²³O in the p1/2–s1/2–d5/2 shell model with a Gaussian force, spin 1/2

²³O is modelled as two protons and nine neutrons outside an inert ¹²C core, in the finite basis of the orbits 0p1/2, 1s1/2 and 0d5/2 at ε = 0, 3.1 and 3.9 MeV. They interact only through the force v exp(−r₁₂²/(0.6 b)²), for oscillator orbitals of length b, with v = −60, −60, 12 and 12 MeV in triplet-even, singlet-even, triplet-odd and singlet-odd states. Bound E, the lowest of the 15 levels with spin I = 1/2 and either parity.

Bounds are rounded outwards (lower ones down, upper ones up). Gaps come from the printed numbers.

Diagonal elements of the interaction V, in MeV:
p1/2–p1/2, J = 0, 1: −1.18, −1.47
p1/2–s1/2, J = 0, 1: −1.64, −1.05 (T = 0) and 0.15, −0.45 (T = 1)
p1/2–d5/2, J = 2, 3: −1.72, −1.21 (T = 0) and 0.10, −0.86 (T = 1)
s1/2–s1/2, J = 0, 1: −1.68, −1.68
s1/2–d5/2, J = 2, 3: −0.43, −1.19 (T = 0) and −0.68, 0.09 (T = 1)
d5/2–d5/2, J = 0…5: −1.99, −1.05, −0.47, −0.71, −0.23, −1.36
Between J = 0 pairs in p1/2, s1/2, d5/2, V ≈ [−1.18, −0.46, −1.42; −0.46, −1.68, −0.66; −1.42, −0.66, −1.99].

Average over all determinants of protons (p1/2)², neutrons (p1/2)² (s1/2)² (d5/2)⁵. Pair counts times means of the unrounded V, isospin 0 then 1, are 3·(−1.470) + 3·(−1.179) for p1/2–p1/2, 2·(−1.197) + 6·(−0.302) for p1/2–s1/2, 5·(−1.424) + 15·(−0.464) for p1/2–d5/2, 1·(−1.683) for s1/2–s1/2, 10·(−0.234) for s1/2–d5/2 and 10·(−0.426) for d5/2–d5/2. With Σε = 25.7, this centroid, taken without regard to spin, is −8.82.

H is the sum over 55 pairs of V + (ε₁ + ε₂)/10, whose lowest eigenvalues, with their (J, T), are at least −2.948 (0⁺, 1), −1.967 (1⁺, 0), −1.335 (0⁻, 0) and −1.335 (2⁻, 0). So E ≥ 55·(−2.948) ≥ −162.14. By Sasaki's bound one pair state holds at most (11 − 1)/2 = 5 pairs, so filling the multiplets gives E ≥ 15·(−2.948) + 15·(−1.967) + 5·(−1.335) + 20·(−1.335) ≥ −107.10.

Minimizing ⟨H⟩ over two-body density matrices that obey necessary conditions gives a lower bound. Coupled to good angular momentum, the matrix has 30 entries, with ⟨I²⟩ = 3/4 and ⟨T²⟩ ≥ 63/4. D, Q and G require ⟨O†O⟩ ≥ 0 for O = aa, a†a† and a†a, and T1 and T2 require ⟨O†O + OO†⟩ ≥ 0 for a†a†a† and a†a†a, in blocks labelled by the rank, parity and isospin of O. Where a row's optimum clearly violates a block not yet imposed, one is named. The last row gives up isospin averaging, to fix exactly Z = 2 valence protons.
conditions | blocks, largest size | E ≥ | gap | violated eigenvalue | time
D | 16, 3 | −120.3728 | 3262% | G(1⁺, 0): −12 | 20 ms
DQ | 32, 3 | −56.9700 | 1414% | G(1⁺, 0): −3.5 | 30 ms
DG | 36, 3 | −12.0511 | 104% | Q(1⁺, 0): −0.13 | 30 ms
DQG | 52, 3 | −11.6297 | 92% | T2(5/2⁺, 1/2): −0.15 | 40 ms
+T1 | 75, 8 | −10.6941 | 65% | T2(1/2⁺, 1/2): −0.018 | 80 ms
+T2 | 102, 24 | −10.5435 | 60% | – | 0.2 s
+sharp Z | 110, 48 | −8.4727 | 0.050% | – | 2 s
From above, diagonalization in the better parity sector (43 states, 40 ms) gives −8.4710. So −8.4727 ≤ E ≤ −8.4710 MeV, with the lower bound from the +sharp Z row, whose own certificate isn't printed. Gaps to that upper bound are shares of 3.43 MeV, the depth of V's lowest eigenvalue.

In the trial state, the DQG certificate's squares make up its gap of 3.1587 MeV (G 83%, Q 9%, D 8%). Of its 20 G blocks, these matter most. Listed, from unrounded values, are the lowest eigenvalue at the DQ optimum, the MeV lost if the block is dropped, its squares' value in the trial state, and the main transitions in its leading square.
block | eigenvalue | loss | value | transitions
(3⁺, 0) | −1.59 | 4.0 | 0.37 | 74% d5/2→d5/2, 21% d5/2→s1/2, 5% s1/2→d5/2
(1⁺, 0) | −3.50 | 3.2 | 0.81 | 41% d5/2→d5/2, 39% s1/2→s1/2, 20% p1/2→p1/2
(3⁻, 0) | −1.39 | 0.42 | 0.35 | 82% d5/2→p1/2, 18% p1/2→d5/2
(2⁺, 0) | −1.59 | 0.36 | 0.67 | 72% d5/2→s1/2, 27% s1/2→d5/2
(2⁻, 0) | −1.39 | 0.35 | 0.16 | 93% d5/2→p1/2, 7% p1/2→d5/2
(1⁻, 0) | −3.07 | 0.19 | 0.17 | 88% s1/2→p1/2, 12% p1/2→s1/2
(1⁺, 1) | −0.83 | 0.038 | 0.09 | 94% p1/2→p1/2
(0⁻, 0) | −3.07 | 0.034 | <0.001 | 100% s1/2→p1/2

The orbits' occupations (uncertified), and the number of pairs in the fullest J = 0 isotriplet:
optimum | p1/2 | s1/2 | d5/2 | pairs
DQ | 2.46 | 2.00 | 6.54 | 20.87
DQG | 3.48 | 2.24 | 5.28 | 2.91
+T1 | 3.80 | 1.98 | 5.22 | 2.94
+T2 | 3.83 | 2.01 | 5.16 | 2.90
diagonalization | 3.96 | 1.01 | 6.04 | 2.97

The lowest level of each of these spins, with the same H, has these two lower bounds and upper bound:
I | DQG | +T2, proton number fixed exactly | E ≤
1/2 | −11.63 | −8.48 | −8.47
3/2 | −11.50 | −8.73 | −3.60
5/2 | −11.25 | −9.11 | −9.09
7/2 | −10.88 | −7.50 | −3.88
9/2 | −10.35 | −5.31 | −3.24
11/2 | −9.65 | −2.64 | −2.63
13/2 | −8.71 | 3.71 | 3.72
Above the I = 5/2 level, I = 1/2 lies at 0.61 to 0.64, I = 7/2 lies at 1.59 to 5.23 and I = 3/2 lies at 0.36 to 5.51 MeV, and I = 9/2, 11/2 and 13/2 lie above it too.